A bulk donor with spin–orbit coupling along one axis, in a Zeeman field

In effective atomic units, H = ½p² + 0.2σ_yp_z − 0.05σ_z − 1/r, with Pauli matrices σ. Enclose E, the lowest level with L_z = m = 1 and odd parity under z → −z combined with σ_z, in the 3D continuum.

Bounds, including intermediate ones, are rounded outwards (lower ones down, upper ones up), and each ε up to which W ≥ 0 is proved is rounded down. Gaps and percentages come from the printed numbers.

Without the attraction, H₀ has the lowest band ½p² − √((0.2p_z)² + 0.05²). At its minimum the spin lies along the field, and the energy is E₀ = −0.05.

Absorbing the coupling into a matrix gauge field costs at most 0.04/2, so the diamagnetic inequality at m = 1 gives E ≥ −0.125 − 0.02 − 0.05 = −0.195. Giving 0.36p² to the attraction puts its lowest level in this sector, n = 2, at −0.125/0.72. Then the band of H₀ − 0.36p² starts at −0.2²/0.56 − 0.28·0.05²/0.08 ≥ −0.08018. Together, E ≥ −0.25380. From above, the trial function r e^(−λr) with nℓ, spin = 2p, ↓ has ⟨H⟩ = 0.5λ² − 0.5λ + 0.05, and λ = 0.5 gives E ≤ −0.075.

To prove E ≥ ε, show that H − ε has no negative eigenvalue. For a share t of the kinetic energy, write H − ε = [t(p² + λ²)/2 − 1/r] + W. The bracket is diagonal in the Sturmians, which are Coulomb functions with the common exponent λ and ⟨1/r⟩ = 1. Its entries are tλn − 1, with n = radial nodes + ℓ + 1, so only the first few are negative. If W ≥ 0, then W ≥ WP(PWP)⁻¹PW for any projector P (Aronszajn), and with P on a few Sturmians that leaves a finite matrix. For one function φ, with w = ⟨s, Wφ⟩ on each Sturmian s, the determinant changes sign, so that one negative eigenvalue is lifted, if ⟨φ, Wφ⟩ + Σw²/(tλn − 1) < 0. Sturmians left out of a table have w = 0.

Take t = 0.59, λ = 0.6 and ε = −0.171. Then the band of H₀ − 0.295p² starts at −0.2²/0.82 − 0.41·0.05²/0.08 ≥ −0.06160. That is at least ε + tλ²/2 = −0.0648, so W ≥ 0. For the single Sturmian φ with nℓ, spin = 2p, ↓,
  Wφ = [0.492/r − 0.009 + 0.2σ_yp_z − 0.05σ_z]φ.
The table has each operator's element between s and φ at λ = 1. By scaling, w is their sum with the weights −0.009/0.6 = −0.015, 0.2 and −0.05/0.6 ≈ −0.083333, plus 0.492 for s = φ.
s (nℓ, spin) | overlap | σ_yp_z | σ_z | w | tλn − 1 | w²/(tλn − 1)
2p, ↓ | 2 | 0 | −2 | 0.62867 | −0.292 | −1.3535
3p, ↓ | −1 | 0 | 1 | −0.068333 | 0.062 | 0.075313
3d, ↑ | 0 | 1 | 0 | 0.20000 | 0.062 | 0.64516
The last column and ⟨φ, Wφ⟩ = 0.62867 add up to −0.0044 < 0. That lifts the bracket's only negative entry, so E ≥ −0.171.

Now P takes all Sturmians with n ≤ N. The upper bound is Rayleigh–Ritz's in the same shells, with its own λ, and both are checked in interval arithmetic.
N | functions | λ | t | lower | upper | gap/binding | seconds, given λ
2 | 1 | 0.55 | 0.65 | −0.169 | −0.075 | 1.1 | 0.009
3 | 3 | 0.5 | 0.63 | −0.146 | −0.1277 | 0.21 | 0.009
4 | 6 | 0.5 | 0.59 | −0.13573 | −0.13429 | 0.017 | 0.009
6 | 15 | 0.5 | 0.589 | −0.1351836 | −0.1351719 | 1.4e-4 | 0.01
8 | 28 | 0.5 | 0.58 | −0.135180487 | −0.135180421 | 7.7e-7 | 0.01
The binding energy obeys 0.085180421 ≤ E₀ − E ≤ 0.085180487, and relative gaps use its lower end. The earlier lower bounds fall short of the best upper one by 70% (diamagnetic inequality), 139% (shared kinetic energy) and 42% (one-function projection).

Perturbation theory from −1/8 adds 0.05 at first order, and −0.02 (ℓ = 2) at second order. Its total, −0.0950, is above the best upper bound by 47% of the binding energy.

Keeping only the lowest angular momenta, at N = 6 and the same λ, with t searched afresh:
max ℓ | its weight in ψ at N = 8 (uncertified) | lower | upper
1 | 0.2812 | −0.167 | −0.075
2 | 0.6623 | −0.146 | −0.1278
3 | 0.0453 | −0.13572 | −0.13430
4 | 0.0107 | −0.135275 | −0.135085

At N = 6 and λ = 0.5, a small t leaves more Sturmians with tλn < 1, and a large t makes W ≥ 0 fail sooner:
t | 1/(tλ) | W ≥ 0 is proved up to ε = | lower
0.06 | 33.3 | −0.05750 | none found
0.1 | 20.0 | −0.06250 | none found
0.3 | 6.67 | −0.08795 | −0.13552
0.589 | 3.40 | −0.13514 | −0.1351836
0.79 | 2.53 | −0.20056 | −0.2006

The best Ritz function's moments (uncertified), with the first trial's in brackets, are ⟨1/r⟩ ≈ 0.184 (0.250), ⟨r⟩ ≈ 6.83 (5.00), ⟨σ_yp_z⟩ ≈ −0.258 (0) and ⟨σ_z⟩ ≈ 0.346 (−1.00).

Other levels, bounded the same way:
sector | level | lower | upper | level − E ≥ | ≤
m = 0, even parity | 1 | −0.566862 | −0.566851 | −0.431682 | −0.431670
m = 0, odd parity | 1 | −0.474735 | −0.474713 | −0.339555 | −0.339532
m = 1, even parity | 1 | −0.185159 | −0.185158 | −0.049979 | −0.049977

The sector's lowest level of H + gσ_z is concave in g, and its slope is the mean ⟨σ_z⟩. So the chords between lower bounds at ±g and E ≤ −0.135180421 enclose that mean.
g | lower at g | lower at −g | mean ≥ | ≤
0.01 | −0.132779670 | −0.139550162 | 0.24 | 0.44
0.002 | −0.134528373 | −0.135911733 | 0.326 | 0.366
0.0002 | −0.135111653 | −0.135250113 | 0.3438 | 0.3485